Second-order perturbation theory made rigorous: a lower bound on the ²P energy of Sc¹⁶⁺

In Sc¹⁶⁺, N = 5 electrons move around a fixed nucleus of charge Z = 21. In atomic units their nonrelativistic Hamiltonian is H = Σ h_i + Σ 1/r_ij, with h = −½∇² − Z/r and the second sum over the 10 pairs. We bound E, the lowest energy with total spin S = 1/2, orbital angular momentum L = 1 and even parity, in the continuum and not just in a basis set. H conserves those and the z components of S and L, so we fix them all. States and levels of H always mean those of this sector. Working is shown rounded, but the final bounds have been verified in interval arithmetic from the exact integrals. Bounds on E are rounded outwards, and the windows between them come from the printed numbers. Some other working uses unrounded values, so its last digits may not match, and a number printed as zero may only be small.

Shells and pairs
The levels of h are −Z²/2n², which is −220.5 for the K shell (1s) and −55.125 for the L shell (2s and 2p). Call everything orthogonal to them external, or X. There h ≥ −Z²/18 = −24.5. The lowest occupation of the shells is K²L³, with a one-electron energy of −(11/8)Z² = −606.375. Its only ²P term comes from the configuration 1s² 2s 2p². Call it Φ. Here are the hydrogenic pair states ψ, with the mean number of pairs that Φ has in each. The last column is the squared norm of the part of ψ/r₁₂ in which both electrons are external.
pair | number | ⟨r₁₂⟩ | ⟨1/r₁₂⟩ | both external
1s² ¹S | 1 | 0.1042 | 13.12 | 84.5
1s2s ¹S | 1/2 | 0.2938 | 4.868 | 16.0
1s2s ³S | 3/2 | 0.2982 | 3.947 | 0.436
1s2p ¹P° | 1 | 0.2433 | 5.457 | 8.33
1s2p ³P° | 3 | 0.2563 | 4.740 | 1.93
2s² ¹S | 0 | 0.4031 | 3.158 | –
2s2p ¹P° | 3/2 | 0.3203 | 4.020 | 5.66
2s2p ³P° | 1/2 | 0.4241 | 2.789 | 0.702
2p² ¹S | 0 | 0.3253 | 4.553 | –
2p² ³P | 1 | 0.3438 | 3.445 | 1.59
2p² ¹D | 0 | 0.3364 | 3.888 | –
The pairs 2s² ¹S and 2p² ¹S have the same symmetry. The element between them is 0.08989 for r₁₂.

The upper bound
Summed over the pairs, the repulsion is 13.12 + (1/2)·4.868 + (3/2)·3.947 + 5.457 + 3·4.740 + (3/2)·4.020 + (1/2)·2.789 + 3.445 = 52.0, so the hydrogenic state has the energy −554.3. With Z − q in place of Z in its orbitals, it has −(11/8)(Z² − q²) + 2.477(Z − q). That is least at q = 0.901, and gives E ≤ −555.4. Hydrogenic orbitals with the separate charges 20.6 for 1s, 19.5 for 2s and 18.8 for 2p, made orthogonal in order of n, give E ≤ −556.2.

Floors under the other states
Bazley's inequality says that 1/r₁₂ ≥ Π(Π r₁₂ Π)⁻¹Π for any projector Π on pair states. For each pair we may choose Π according to where the other electrons are, since that commutes with everything that acts on the pair. Take Π to project on the KK, KL or LL pair states, whichever makes the number of K electrons 2. The resulting Hamiltonian conserves the occupation of the shells. With two K electrons, each pair within the K and L shells keeps a repulsion of 1/⟨r₁₂⟩. The exception is 2s² ¹S with 2p² ¹S, whose 2 × 2 matrix has to be inverted. That gives them 2.644 and 3.276, with −0.7305 between them. All other pairs keep nothing.

In K²L²X, the K and L electrons must have spin 0 or 1. Of such terms, 1s² 2s² with 1s² 2p² ¹S keeps the least repulsion, 9.600 + 3.403 + 3·3.354 + 2.644 = 25.7 in 1s² 2s², likewise 28.7 in 1s² 2p², and −0.7 between them. The lower eigenvalue of that matrix is 25.5. In the same way, each other occupation that occurs in the sector has a floor under its energy.
occupation | one-electron energy ≥ | lowest term | repulsion kept | floor
K²L²X | −575.8 | 1s² 2s² with 1s² 2p² ¹S | 25.5 | −550.2
K²LX² | −545.1 | 1s² 2s ²S | 16.3 | −528.8
KL⁴ | −441.0 | – | 0 | −441.0
KL³X | −410.4 | – | 0 | −410.4
KL²X² | −379.8 | – | 0 | −379.8
L⁵ | −275.6 | – | 0 | −275.6
L⁴X | −245.0 | – | 0 | −245.0
L³X² | −214.4 | – | 0 | −214.4
Of the remaining occupations that symmetry doesn't rule out, K²X³ has the lowest floor, −504.9.
Φ itself keeps a repulsion of 40.9, for an energy of −565.5. So far, then, E ≥ −565.5.

Treating Φ exactly
We needn't give up any repulsion in Φ. Let μ = ⟨Φ|H|Φ⟩ = −554.3, and let R = (H − μ)Φ be the residual. Divide the states orthogonal to Φ into parts, such that H is at least the operator that equals μ + g_c on part c, and let w_c be the squared norm of R in that part. For a state aΦ + Σ χ_c, completing the square in each χ_c gives
⟨H − μ + x⟩ ≥ x|a|² + Σ [2 Re(a⟨χ_c|R⟩) + (x + g_c)|χ_c|²] ≥ [x − Σ w_c/(x + g_c)]|a|².
So E ≥ μ − x whenever every x + g_c is positive and x ≥ Σ w_c/(x + g_c). This is the Feshbach–Schur, or Löwdin, bound. Each gap g_c is a floor less μ.

Since Φ is an eigenstate of Σ h_i, R is just the part of (Σ 1/r_ij)Φ that is orthogonal to Φ. Its weight in KL²X² is (1/2)·16.0 + (3/2)·0.436 + 8.33 + 3·1.93 = 22.8. Its weight in K²L²X can be estimated from the spherical mean Y(r) of the potential that an outer electron feels from the others. The external part of Y times its orbital has a squared norm of ⟨Y²⟩ less the part within K and L, which is 303.2 − 261.0 = 42.2 for 2s and 342.2 − 303.3 = 38.9 for 2p. That adds up to 120 over the outer electrons, and with exchange and the other moves it is 96.7. Its whole squared norm is the variance σ² = 265, and the lowest gap is g = 4.1. Temple's inequality would give x = σ²/g = 64.0. Our inequality with a single part needs x(x + 4.1) = 265, or x = 14.3. But not all of R lies at the lowest floor. With one part for each occupation, x = 8.6:
part | weight w | gap g | w/(x + g)
K²L²X | 96.7 | 4.1 | 7.6
K²LX² | 10.4 | 25.6 | 0.3
KL⁴ | 10.5 | 113.3 | 0.1
KL³X | 36.5 | 144.0 | 0.2
KL²X² | 22.8 | 174.6 | 0.1
L⁵ | 0.129 | 278.7 | 0.0
L⁴X | 3.32 | 309.3 | 0.0
L³X² | 84.5 | 340.0 | 0.2

Step 1
We can divide a part further by the hydrogenic shell n of its external electrons, counting the continuum as n = ∞. Beyond shell n, each has h ≥ −Z²/2(n + 1)². At each step we try separating the next shell wherever we can, as far as n = 4 for one external electron and n = 3 for two.

Fixing the angular momentum l of a lone external electron fixes the parity of the others and limits their L, which can rule out their lowest term. In each part of K²L²X that isn't yet divided by l, we try separating the l with the most weight among those that would raise the floor.

The Hamiltonian H′ behind the floors discards D = H − H′ ≥ 0, whose mean in Φ is Δ = 52.0 − 40.9 = 11.1. With P = |Φ⟩⟨Φ|, our bound amounts to dropping (1 − P)D(1 − P). If we drop (1 − τP)D(1 − τP) instead, R is multiplied by τ, and Φ loses (1 − τ)²Δ. Writing s = Σ w_c/(x + g_c), the condition becomes x ≥ (1 − τ)²Δ + τ²s, which at the best τ is x ≥ sΔ/(s + Δ).

Of the seven divisions that we try, we list the best two.
try | x falls by
separate n = 3 in K²L²X | 1.7
separate l = 1 in K²L²X | 0.2
use the discarded repulsion | 3.1
So we use the discarded repulsion. Then x = 5.5, with s = 11.0.

Step 2
Of the seven divisions that we try, we list the best three.
try | x falls by
separate n = 3 in K²L²X | 0.9
separate l = 1 in K²L²X | 0.1
separate n = 3 in K²LX² | 0.0
So we separate n = 3 in K²L²X. Then x = 4.6, with:
part | weight w | gap g | w/(x + g)
K²L²X with n = 3 for X | 31.2 | 4.1 | 3.6
K²L²X with n ≥ 4 for X | 65.5 | 14.9 | 3.4

Step 3
The floors don't need any repulsion in Φ. So where Π would put a pair's electron back in the L shell to make K²L³, we can instead project on pairs with that electron in shell n = 3. The largest eigenvalue of r₁₂ is under 13.62/Z with a K partner and 16.81/Z with an L partner, so that shell's floor in K²L²X rises by 21(2/13.62 + 2/16.81) = 5.6. But Φ then keeps only its KK repulsion, so Δ grows to 42.4.

Of the eight divisions that we try, we list the best three.
try | x falls by
separate l = 1 in K²L²X with n = 3 for X | 0.1
separate n = 4 in K²L²X | 0.2
separate n = 3 in K²LX² | 0.0
let the n = 3 electron of K²L²X feel the repulsion | −0.9
We keep a try only if it lowers x by at least 0.2, before rounding. Here none does, so we stop.

The proof
Take x = 4.7. The lowest gap of any state is 4.1, so every x + g_c is positive, and Σ w_c/(x + g_c) = 31.220/8.8381 + 65.526/19.557 + 10.429/30.256 + 10.493/118.05 + 36.453/148.67 + 22.797/179.30 + 0.12851/283.42 + 3.3173/314.05 + 84.488/344.67 = 7.95. With Δ = 11.10, that makes sΔ/(s + Δ) = 4.63 ≤ x. So E ≥ μ − 4.7, with μ ≥ −554.4.

Result
−559.1 ≤ E ≤ −556.2. The window of 2.9 is 5.6% of the hydrogenic state's repulsion, where Bazley's inequality alone left 9.3.